Casimir bounds for Mn₄ as a square with coupled diagonals

All 4 sites are Mn²⁺ (s = 5/2). H = Σ J Sᵢ·Sⱼ over 6 bonds (model values, cm⁻¹):
J = 6 on 1–2, 1–4, 2–3, 3–4
J = 4 on 1–3, 2–4
Bound E₀, the lowest of its 1296 energies, by splitting H into solvable pieces.

Bounds are rounded outwards (lower ones down, upper ones up). Gaps come from the printed bounds.

If H is a sum of pieces, E₀ is at least the sum of their lowest eigenvalues. S(A) sums the spins on the sites A, so S(A)² = Σ s(s+1) + 2Σ Sᵢ·Sⱼ. Two such spins of sizes a and b, coupled to c (written a ⊗ b → c), have S(A)·S(B) = [c(c+1) − a(a+1) − b(b+1)]/2. Images are under the 8 symmetries generated by (2 4) and (1 2)(3 4).

Minimizing each bond, E₀ ≥ −4×6×(5/2)×(5/2 + 1) − 2×4×(5/2)×(5/2 + 1) = −280. That would need S₁·S(2,3,4) = −3×8.75 = −26.25, below its minimum −21.25.

A star is a site with some of its neighbours. A linear program shares the couplings among stars:
  2 S₁·S(2,3,4) ≥ −2×(5/2)×(15/2 + 1) = −42.5; likewise S₂·S(1,3,4), S₃·S(1,2,4) and S₄·S(1,2,3)
  S₁·S(2,4) ≥ −(5/2)×(5 + 1) = −15; likewise S₂·S(1,3), S₃·S(2,4) and S₄·S(1,3)
Pairs in several pieces get their full J: 2×2 + 2×1 = 6 on 1–2; 2×2 = 4 on 1–3 (and pairs equivalent by symmetry). So E₀ ≥ −4×42.5 − 4×15 = −230. No weights do better: ⟨Sᵢ·Sⱼ⟩ = −7.5 on 1–2, 1–4, 2–3, 3–4; −6.25 on 1–3, 2–4 obeys all such inequalities at this energy. But it makes S(1,2,3,4)² = 35 + 2×(−4×7.5 − 2×6.25) = −50, below its minimum 0.

Adding triangles and tetrahedra:
  2 S(1,2,3,4)² ≥ 0
  S₁·S(2,4) ≥ −(5/2)×(5 + 1) = −15; likewise S₂·S(1,3), S₃·S(2,4) and S₄·S(1,3)
Pairs in several pieces get their full J: 4 + 2×1 = 6 on 1–2 (and pairs equivalent by symmetry). Subtract the squares' s(s+1) terms, 8×8.75 = 70. So E₀ ≥ −4×15 − 70 = −130.

Any state's mean energy bounds E₀ from above. A collinear state with 2, 4 down frustrates 1–3, 2–4 and gives −4×37.5 + 2×25 = −100. In a coupled state Sᵢ acts as gᵢS(A) (projection theorem), with g = 1 at first. Joining A to B adds the energy K times the product S(A)·S(B), where K = Σ J gᵢgⱼ over the bonds between them:
  Align S(1,3) to 5: g = 1/2, inner bonds 4×6.25 = 25.
  Align S(2,4) to 5: g = 1/2, inner bonds 4×6.25 = 25.
  S(1,3) with S(2,4), 5 ⊗ 5 → 0: product (0 − 30 − 30)/2 = −30, K = 4×6×(1/2)×(1/2) = 6, energy −180.
So E₀ ≤ 2×25 − 180 = −130, with S = 0.

method | certified E₀ | relative gap to −130.00
6 bonds | ≥ −280.00 | 115%
+ 16 stars | ≥ −230.00 | 77%
+ 5 triangles and tetrahedra | ≥ −130.00 | 0
SDP, ⟨O†O⟩ ≥ 0 for O linear in the spins (2 moments, <0.1 s) | ≥ −140.01 | 7.7%
SDP, O quadratic (8 moments, <0.1 s) | ≥ −130.0001 | <0.001%
collinear | ≤ −100.00 | 23%
coupled | ≤ −130.00 | 0

The bounds meet: E₀ = −130 cm⁻¹ exactly, and the coupled state minimizes every piece of the last split at once.